Ising model on the Shastry–Sutherland lattice, with J₁, J₂, J₄, W and h

The infinite Shastry–Sutherland lattice has sites (1,−2), (−2,−1), (2,1), (−1,2), repeated with periods (6,0) and (0,6), with metric R² = x² + y². Each site has a spin σ = ±1, and H = Σ J σᵢσⱼ + Σ W σᵢσⱼσₖ − Σ h σᵢ, counting each pair once, with couplings labelled by symmetry class. W acts on every image of the triangle (4,−1), (2,1), (−1,2) (2 per site).

class | R² | example | pairs per site
1 | 8 | (4,−1) to (2,1) | 1/2
2 | 10 | (2,1) to (−1,2) | 2
4 | 32 | (1,−2) to (5,2) | 1/2

Bound the ground-state energy per site, E₀, for (J₁, J₂, J₄, W, h) = (−3, 1, 1, −1, 2), (3, 2, −1, 1, 8), (4, −1, 1, 1, 4), (5, 4, −1, 1, 20) and (3, 2, −1, −1, 7).

With spatial averages M = ⟨σ⟩, C = ⟨σᵢσⱼ⟩ and T = ⟨σᵢσⱼσₖ⟩, the energy per site is E = (1/2)J₁C₁ + 2J₂C₂ + (1/2)J₄C₄ + 2WT − hM. An inequality that holds in every state of a small cluster can be averaged over all the cluster's symmetry images. That makes it a linear constraint on these moments in any configuration, periodic or not. Below, a, b, c, … are the values on a cluster's sites, in order, and brackets give the classes of their pairs. Each step adds a constraint that the last optimum violates, and minimizes E again. The steps were picked from a wider search, with the final certificate known.

For (−3, 1, 1, −1, 2), E = −2M − (3/2)C₁ + 2C₂ + (1/2)C₄ − 2T. Term by term, E ≥ −8 at the moments (M, C₁, C₂, C₄, T) = (1, 1, −1, −1, 1).
On the pair a (2,1), b (−1,2) [in class 2], L₁ = ⟨(1−a)(1−b)⟩ = 1 − 2M + C₂ ≥ 0. It was −2 at the last optimum; now linear programming gives E ≥ −6 at (0, 1, −1, −1, 1).
On the triangle a (1,−2), b (2,1), c (5,2) [ab, bc in class 2; ac in 4], ⟨(a+b+c)²⟩ = 3 + 4C₂ + 2C₄ ≥ 1, as the sum is odd, so L₂ = 1 + 2C₂ + C₄ ≥ 0. It was −2; now E ≥ −5 at (1/2, 1, 0, −1, 1).
On (1,−2), (5,2) [in class 4], L₃ = ⟨(1−a)(1−b)⟩ = 1 − 2M + C₄ ≥ 0. It was −1, but (1/3, 1, −1/3, −1/3, 1) still reaches −5.
On (4,−1), (2,1), (−1,2) [bc in class 2; abc in T], ⟨(1−a)(1−b)(1−c) + (1−a)(1+b)(1+c)⟩ = 2 − 2M + 2C₂ − 2T, so L₄ = 1 − M + C₂ − T ≥ 0. It was −2/3; now E ≥ −4 at (0, 1, 0, −1, 1).
On (4,−1), (2,1), (−1,2) [ab in class 1; abc in T], ⟨(1−a)(1+b)(1+c) + (1+a)(1−b)(1+c)⟩ = 2 + 2M − 2C₁ − 2T, so L₅ = 1 + M − C₁ − T ≥ 0. It was −1; now E ≥ −11/3 at (1/3, 1, −1/3, −1/3, 1/3).
The certificate is E + 11/3 = (1/6)L₂ + (1/3)L₃ + (5/3)L₄ + (1/3)L₅ + (7/6)(1 − C₁), in which no term is negative. From above, a search of periodic cells suggests σ = −1 only where y ≡ 1, 8 mod 9 (12-site cell). Per cell 0 of 6, 16 of 24 and 4 of 6 pairs are antiparallel, which matches the optimum, so E₀ = −11/3.
Relative to the ordering energy (a uniformly random configuration’s energy minus this one’s), 11/3, the gap went 118%, 64%, 36%, 36%, 9.1%, 0, and dropping one constraint reopens it to 9.1% (L₂), 9.1% (L₃), 9.1% (L₄) or 9.1% (L₅). For general couplings the multipliers are (4J₂ + J₄ + 2W − h)/6 on L₂, (2J₄ + h − 4J₂ − 2W)/6 on L₃, (2J₂ − J₄ − 2W + h)/3 on L₄, (J₄ − 2J₂ − 4W − h)/3 on L₅ and (4J₂ + 8W + 2h − 3J₁ − 2J₄)/6 on (1 − C₁). Varying h alone, the proof holds for 0 ≤ h ≤ 3. Above 3 the structure is beaten by σ = +1 everywhere, with moments (1, 1, 1, 1, 1).

For (3, 2, −1, 1, 8), E = −8M + (3/2)C₁ + 4C₂ − (1/2)C₄ + 2T. With L₁ to L₅, E ≥ −8 at (1, −1, 1, 1, −1).
On (4,−1), (2,1) [in class 1], L₆ = ⟨(1−a)(1−b)⟩ = 1 − 2M + C₁ ≥ 0. It was −2, but (0, −1, −1, 1, −1) still reaches −8.
On (2,1), (−1,2), (1,4) [bc in 1; ab, ac in 2], (a+b+c)² ≥ 1 gives L₇ = 1 + C₁ + 2C₂ ≥ 0. It was −2; now E ≥ −7 at (1/3, −1/3, −1/3, 1, −1).
On a (4,−1), b (2,1), c (−1,2), d (1,4), add these lines, whose means follow the arrows:
  a − (b + c + d) → −2M
  cd − ab → 0, in class 1
  bc + bd → 2C₂
  abc + abd → 2T
Over 2⁴ states the least sum is −2, so L₈ = 1 − M + C₂ + T ≥ 0. It was −2/3; now E ≥ −17/3 at (1/3, −1/3, −1/3, 1, −1/3).
The certificate is E + 17/3 = (5/3)L₁ + (4/3)L₆ + (1/6)L₇ + 2L₈ + (1/2)(1 − C₄). Take σ = −1 only where y ≡ 1, 5 mod 9 (12-site cell). Per cell 4 of 6, 16 of 24 and 0 of 6 pairs are antiparallel, which matches the optimum, so E₀ = −17/3.
Relative to the ordering energy, 17/3, the gap went 41%, 41%, 24%, 0, and dropping one constraint reopens it to 24% (L₁), 41% (L₆), 5.9% (L₇) or 24% (L₈). As C₂ = −1/3 + (1/3)L₁ − (1/3)L₆ + (1/3)L₇, any configuration within ε of E₀ has −1/3 − (1/4)ε ≤ C₂ ≤ −1/3 + 2ε.

For (4, −1, 1, 1, 4), E = −4M + 2C₁ − 2C₂ + (1/2)C₄ + 2T. With L₁ to L₈, E ≥ −13/2 at (0, −1, 1, −1, −1).
On the sites of L₂, (a−b+c)² ≥ 1 gives L₉ = 1 − 2C₂ + C₄ ≥ 0. It was −2; now E ≥ −11/2 at (1, 1, 1, 1, −1).
On the sites of L₄, ⟨(1−a)(1−b)(1+c) + (1−a)(1+b)(1−c)⟩ = 2 − 2M − 2C₂ + 2T, so L₁₀ = 1 − M − C₂ + T ≥ 0. It was −2; now E ≥ −9/2 at (0, −1, 0, −1, −1).
On the sites of L₅, ⟨(1−a)(1−b)(1+c) + (1+a)(1+b)(1+c)⟩ = 2 + 2M + 2C₁ + 2T, so L₁₁ = 1 + M + C₁ + T ≥ 0. It was −1; now E ≥ −39/10 at (1/5, −3/5, 1/5, −3/5, −3/5).
On the sites of L₈, add:
  cd → C₁
  abc + abd → 2T
Over 2⁴ states the least sum is −1, so L₁₂ = 1 + C₁ + 2T ≥ 0. It was −4/5; now E ≥ −7/2 at (1/3, −1/3, 1/3, −1/3, −1/3).
The certificate is E + 7/2 = (3/2)L₆ + (1/2)L₉ + L₁₀ + (1/2)L₁₂. Take σ = −1 only where y ≡ 1, 2 mod 9 (12-site cell). Per cell 4 of 6, 8 of 24 and 4 of 6 pairs are antiparallel, which matches the optimum, so E₀ = −7/2.
Relative to the ordering energy, 7/2, the gap went 86%, 57%, 29%, 11%, 0, and dropping one constraint reopens it to 57% (L₆), 29% (L₉), 57% (L₁₀) or 11% (L₁₂). The simpler choice of σ = −1 only where x + y ≡ 1 mod 3 (4-site cell) has moments (1/2, 0, 0, 0, −1/2), so the certificate's nonzero term is L₉ = 1, and it lies (1/2)·1 = 1/2 above the lower bound.

For (5, 4, −1, 1, 20), E = −20M + (5/2)C₁ + 8C₂ − (1/2)C₄ + 2T. With L₁ to L₁₂, E ≥ −23/2 at (1/2, 0, 0, 1, −1/2).
The certificate is E + 23/2 = (33/4)L₁ + (13/8)L₆ + (1/4)L₁₀ + (7/8)L₁₂ + (1/2)(1 − C₄). Take σ = −1 only where y ≡ 1 mod 4 (8-site cell). Per cell 2 of 4, 8 of 16 and 0 of 4 pairs are antiparallel, which matches the optimum, so E₀ = −23/2.
Relative to the ordering energy, 23/2, dropping one constraint reopens the gap to 57% (L₁), 19% (L₆) or 4.3% (L₁₀). Dropping just L₁₂ costs nothing. For general couplings the multipliers are (4J₂ + 2W + h − J₁)/4 on L₁, (3J₁ − 4J₂ − 6W + h)/8 on L₆, (2W + h − J₁ − 4J₂)/4 on L₁₀, (J₁ + 4J₂ + 6W − h)/8 on L₁₂ and −J₄/2 on (1 − C₄). Varying h alone, the proof holds for 19 ≤ h ≤ 27. Below 19 the structure is beaten by σ = −1 only where y ≡ 1, 5 mod 9 (12-site cell), with moments (1/3, −1/3, −1/3, 1, −1/3). Above 27 it is beaten by σ = +1 everywhere, with moments (1, 1, 1, 1, 1).

For (3, 2, −1, −1, 7), E = −7M + (3/2)C₁ + 4C₂ − (1/2)C₄ − 2T. With L₁ to L₁₂, E ≥ −16/3 at (1/3, −1/3, −1/3, 1, 1/3).
On the sites of L₈, add:
  −(a + b + c + d) → −4M
  ab + cd → 2C₁
  bc + bd → 2C₂
  −(abc + abd) → −2T
Over 2⁴ states the least sum is −2, so L₁₃ = 1 − 2M + C₁ + C₂ − T ≥ 0. It was −2/3; now E ≥ −22/5 at (1/5, 1/5, −3/5, 1, 1/5).
On a (1,−2), b (−2,−1), c (−4,1), d (2,1), e (−1,2), f (1,4), add:
  −(a + b + c + d + e + f) → −6M
  bc + ef → 2C₁
  ab + ad + be + ce + de + df → 6C₂
  −(abc + bef) → −2T
Over 2⁶ states the least sum is −4, so L₁₄ = 2 − 3M + C₁ + 3C₂ − T ≥ 0. It was −2/5; now E ≥ −13/3 at (1/3, 1/3, −1/3, 1, 1/3).
On a (1,−2), b (−2,−1), c (4,−1), d (2,1), e (−1,2), f (5,2), g (1,4), add:
  −a − 2(f + g) − 3(b + d + e) − 4c → −18M
  2(cd + eg) → 4C₁
  3(ab + be + de) + 2(cf + dg) + ad → 14C₂
  −2af → −2C₄
  ae + bd − 2fg → 0, in a further class 3, with R² = 20
  −2(beg + cde + cdg) → −6T
Over 2⁷ states the least sum is −12, so L₁₅ = 6 − 9M + 2C₁ + 7C₂ − C₄ − 3T ≥ 0. It was −2/3; now E ≥ −17/4 at (1/2, 1/2, 0, 1, 1/2).
The certificate is E + 17/4 = (3/2)L₁ + (3/8)L₄ + (5/4)L₁₃ + (1/8)L₁₅ + (3/8)(1 − C₄). Take σ = −1 only where x − y ≡ 1 mod 8 (16-site cell). Per cell 2 of 8, 16 of 32 and 0 of 8 pairs are antiparallel, which matches the optimum, so E₀ = −17/4.
Relative to the ordering energy, 17/4, the gap went 25%, 3.5%, 2.0%, 0, and dropping one constraint reopens it to 18% (L₁), 2.0% (L₄), 9.8% (L₁₃) or 2.0% (L₁₅). The simpler choice of σ = +1 everywhere has moments (1, 1, 1, 1, 1), so the certificate's nonzero term is L₁₅ = 2, and it lies (1/8)·2 = 1/4 above the lower bound.

The searches whose results were kept took 0.6 s.